Stability against breakup of a negative biexciton with hole masses 10 and 2 and electron masses 10, 10 and 1

Five point charges move in continuous three-dimensional space, with H = Σ pᵢ²/2mᵢ + Σᵢ<ⱼ qᵢqⱼ/rᵢⱼ and ħ = 1. Particles 1 to 5 have charges +1, −1, −1, +1, −1 and masses 10, 10, 10, 2, 1. E is the bottom of the spectrum, at zero total momentum, with identical particles symmetric in space. Labels such as 12 name groups of particles. Is there a bound state, and by how much?

All bounds are rounded outwards (lower ones down, upper ones up). Percentages come from the printed numbers and, except the first trial function's, are rounded down.

By the HVZ theorem the continuum starts at the lowest breakup into two fragments. A trial energy proves binding only against lower bounds on those. A fragment with no attraction counts as 0, and a pair with attraction −g/r and ν = 1/mᵢ + 1/mⱼ has −g²/(2ν). Triples are bounded below by a verified local energy (Barta) or by their pairs, and quadruples by a splitting into triples. Upper bounds come from Gaussians or from their own breakups. Rounded outwards:
12, 13: g = 1, ν = 0.2, energy −2.5
15: g = 1, ν = 1.1, energy [−0.45455, −0.45454]
24, 34: g = 1, ν = 0.6, energy [−0.83334, −0.83333]
45: g = 1, ν = 1.5, energy [−0.33334, −0.33333]
123: [−2.64374, −2.62004], at least 4.8% below its pair 12
124, 134: [−2.50342, −2.50000], not shown to be below its pair 12
125, 135: [−2.50410, −2.50000], not shown to be below its pair 12
145: [−0.45639, −0.45454], not shown to be below its pair 15
234: [−0.90493, −0.90155], at least 8.1% below its pair 24
245, 345: [−0.83475, −0.83333], not shown to be below its pair 24
1234: [−3.89494, −3.46267]
1235: [−2.77900, −2.62004]
1245, 1345: [−2.85185, −2.83333]
2345: [−1.01449, −0.90155]

The breakups, up to symmetry, are:
fragments | their charges | energy
1234 + 5 | 0, −1 | [−3.89494, −3.46267]
245 + 13 | −1, 0 | [−3.33475, −3.33333]
125 + 34 | −1, 0 | [−3.33744, −3.33333]
123 + 45 | −1, 0 | [−2.97708, −2.95337]
1245 + 3 | 0, −1 | [−2.85185, −2.83333]
1235 + 4 | −2, +1 | [−2.77900, −2.62004]
124 + 35 | +1, −2 | [−2.50342, −2.50000]
234 + 15 | −1, 0 | [−1.35948, −1.35609]
2345 + 1 | −2, +1 | [−1.01449, −0.90155]
145 + 23 | +1, −2 | [−0.45639, −0.45454]
235 + 14 | −3, +2 | 0
The lowest is 1234 + 5.

A first trial function is exp(−Σ aᵢⱼrᵢⱼ²), with a₁₂ = a₁₃ = 3.1, a₁₅ = 0.0016, a₂₄ = a₃₄ = 0.35, a₄₅ = 8.5×10⁻⁴ and the rest zero. Its kinetic energy is (3/2)Σaν ≈ (3/2)(2 × 3.1 × 0.2 + 0.0016 × 1.1 + 2 × 0.35 × 0.6 + 8.5×10⁻⁴ × 1.5) ≈ 2.49. Each ⟨1/r⟩ is √(8/(πΩ)), where Ω is the pair's resistance in a network of conductances aᵢⱼ: Ω₁₂ = Ω₁₃ = 0.3062, Ω₁₄ = 1.588, Ω₁₅ = 408.4, Ω₂₃ = 0.5797, Ω₂₄ = Ω₃₄ = 1.572, Ω₂₅ = Ω₃₅ = 408.5, Ω₄₅ = 408.8. The potential energy is −2 × 2.884 + 1.266 − 0.07896 + 2.096 − 2 × 1.273 + 2 × 0.07895 − 0.07893 ≈ −4.95. The total, about −2.46, is 37% short of −3.89494.

Sums of such Gaussians, symmetrized and with every aᵢⱼ locally optimized as a random search adds terms, under a growing cap on their widths, give in ball arithmetic the upper bounds U. Margins are relative, and rounded down.
Gaussians | U | margin below −3.89494 | below −3.46267 (no proof) | seconds
1 | −2.879 | −26.1% | −16.9% | 0.09
4 | −3.319 | −14.8% | −4.15% | 0.4
12 | −3.432 | −11.9% | −0.886% | 1.1
35 | −3.45944 | −11.2% | −0.0933% | 2.6
100 | −3.46261 | −11.1% | −0.00174% | 6.7
300 | −3.46289 | −11.1% | 0.00635% | 31

The best U is 2.2×10⁻⁴ below the fragments' own upper bound, but two upper bounds prove nothing. Binding stays unproved until 1234 + 5 can be shown to lie above −3.46289. A separate splitting of H into triples gives E ≥ −4.321, so the binding energy is at most 0.859.

In the last trial state (⟨1/r⟩ is rounded so as to raise the energy, and ⟨r⟩ is uncertified):
pairs | qᵢqⱼ | ⟨1/r⟩ | ⟨r⟩ | ⟨r⟩ of the pair alone
12, 13 | −1 | 3.4561 | 0.525 | 0.300
14 | +1 | 1.2116 | 1.11 | –
15 | −1 | 0.0046172 | 276 | 1.65
23 | +1 | 1.6617 | 0.795 | –
24, 34 | −1 | 1.4433 | 1.01 | 0.900
25, 35 | +1 | 0.0046173 | 276 | –
45 | −1 | 0.0046172 | 276 | 2.25